A two-dimensional donor in a disc with a magnetic field and a flux line: Temple and Lehmann bounds

In effective atomic units, H = ½(−i∇ + A)² − 1/r acts in the 2D continuum region r < 6, with ψ = 0 at r = 6. The vector potential A_φ = 0.05r + 0.5/r describes a uniform field B = 0.1 and a line of 0.5 flux quanta at the centre. States go as e^(imφ). The wave function is regular at r = 0. Enclose E, the lowest level with m = 1. Levels are counted within that sector.

Bounds, including intermediate ones, are rounded outwards (lower ones down, upper ones up). Gaps and percentages come from the printed numbers.

If E < ρ ≤ E₂, the second level, then (H − E)(H − ρ) ≥ 0. That gives Temple's E ≥ ⟨H⟩ − variance/(ρ − ⟨H⟩) whenever ⟨H⟩ < ρ. Here ½(m/r + A_φ)² = 1.125/r² + 0.075 + 0.00125r², so the kinetic energy has angular momentum 3/2. The terms 0.075 + 0.00125r² are at least 0.075. Removing the wall at r = 6 lowers every level, to the Coulomb level n = 3/2 + 3/2 = 3, so E₂ ≥ −1²/(2·3²) + 0.075 ≥ 0.01944. A share 0.39 of the kinetic energy holds −1/r above its level n = 2, −0.125/0.39. The other 0.61 sees the empty cavity, whose second level exceeds 0.8288, so E₂ ≥ 0.61·0.8288 − 0.125/0.39 + 0.075 ≥ 0.2600. The tangent 1/r ≤ (27/32)/r² + 8/27 turns the empty cavity's Bessel order 3/2 into 3/4. That function's second positive zero exceeds 6.652, so E₂ ≥ 6.652²/72 − 8/27 + 0.075 ≥ 0.3932. Rounding down, take ρ = 0.39.

Put r = 6x and write the radial function as r^(3/2) f(x). On 0 < x < 1,
  Hf = [−25x f″ − 100f′ − (300 − 135x − 81x³)f]/(1800x).
The measure is x⁴ dx, and f needs f(1) = 0. The first three basis functions are
  f₁ = 1 − x,  Hf₁ = −(1/9)/x + 29/120 − (3/40)x + (9/200)x² − (9/200)x³
  f₂ = x − x²,  Hf₂ = −(1/18)/x − 1/36 + (29/120)x − (3/40)x² + (9/200)x³ − (9/200)x⁴
  f₃ = x² − x³,  Hf₃ = −5/36 + (1/12)x + (29/120)x² − (3/40)x³ + (9/200)x⁴ − (9/200)x⁵
i, j | ⟨fᵢ, fⱼ⟩ | ⟨fᵢ, Hfⱼ⟩ | ⟨Hfᵢ, Hfⱼ⟩
1, 1 | 1/105 | 1/1120 | 3934793/7484400000
1, 2 | 1/168 | 79/94500 | ≈6.46588537e-4
2, 2 | 1/252 | 7081/8316000 | ≈8.26494005e-4
1, 3 | 1/252 | 5981/8316000 | ≈6.98811759e-4
2, 3 | 1/360 | 4283/5544000 | 962441/1037836800
3, 3 | 1/495 | 317/432432 | 1347139/1247400000

Alone, f₁ has ⟨H⟩ = 3/32 ≈ 0.094 and variance 0.04641. Subtracting 0.04641/0.296 ≈ 0.157 gives E ≥ −0.063.
The 2×2 secular equation ε² − 0.719879ε + 0.0259940 ≈ 0 has roots 0.038129 and 0.68176 (rounded up), so E ≤ 0.038129. Lehmann's vector, which maximizes the Temple bound, is near
  f = 3f₁ − 2f₂ = 3 − 5x + 2x²,
  Hf = −(2/9)/x + 281/360 − (17/24)x + (57/200)x² − (9/40)x³ + (9/100)x⁴,
with ⟨H⟩ = 469/10032 ≈ 0.04675 and variance 0.007049. Subtracting 0.007049/0.3433 ≈ 0.02053 gives E ≥ 0.0262.
The 3×3 secular equation ε³ − 2.27897ε² + 0.963594ε − 0.0290994 ≈ 0 has roots 0.032690, 0.51382 and 1.7325 (rounded up), so E ≤ 0.032690. Lehmann's vector is near
  f = 13f₁ − 19f₂ + 8f₃ = 13 − 32x + 27x² − 8x³,
  Hf = −(7/18)/x + 307/120 − (49/10)x + (1183/300)x² − (51/25)x³ + (243/200)x⁴ − (9/25)x⁵,
with ⟨H⟩ ≈ 0.032886 and variance 5.861e-4. Subtracting 5.861e-4/0.3571 ≈ 0.001641 gives E ≥ 0.03124.

More polynomials close the gap, which is given relative to Δ = E₂ − E ≈ 0.480:
functions | Ritz upper | Temple with Ritz's vector | Lehmann lower | gap/Δ | seconds
1 | 0.10 | −0.07 | −0.07 | 0.35 | 0.002
2 | 0.039 | 0.007 | 0.026 | 0.027 | 0.003
3 | 0.0327 | 0.0302 | 0.0313 | 0.0029 | 0.003
4 | 0.032488 | 0.032415 | 0.032447 | 8.5e-5 | 0.004
6 | 0.032484330 | 0.032484290 | 0.032484308 | 4.6e-8 | 0.008

The lower bound that each floor gives, with three functions (the last is min Hψ/ψ for a polynomial with one node):
floor | ρ | Lehmann
free atom | 0.01944 | no bound
shared kinetic energy | 0.26 | 0.03044
inverse-square tangent | 0.3932 | 0.03132
local energy | 0.512 | 0.03176
At ρ = 0.39, raising the lower bound from 0.0313 to 0.032484308 closes 85% of the 3-function gap.

Local-energy bounds on the same level as the outer wall moves:
outer wall's r | lower | upper
4.2 | 0.18871 | 0.18872
5.4 | 0.06279 | 0.06280
6 | 0.03248 | 0.03249
7.8 | −0.00761 | −0.00760
The level crosses zero between r = 6 and 7.8.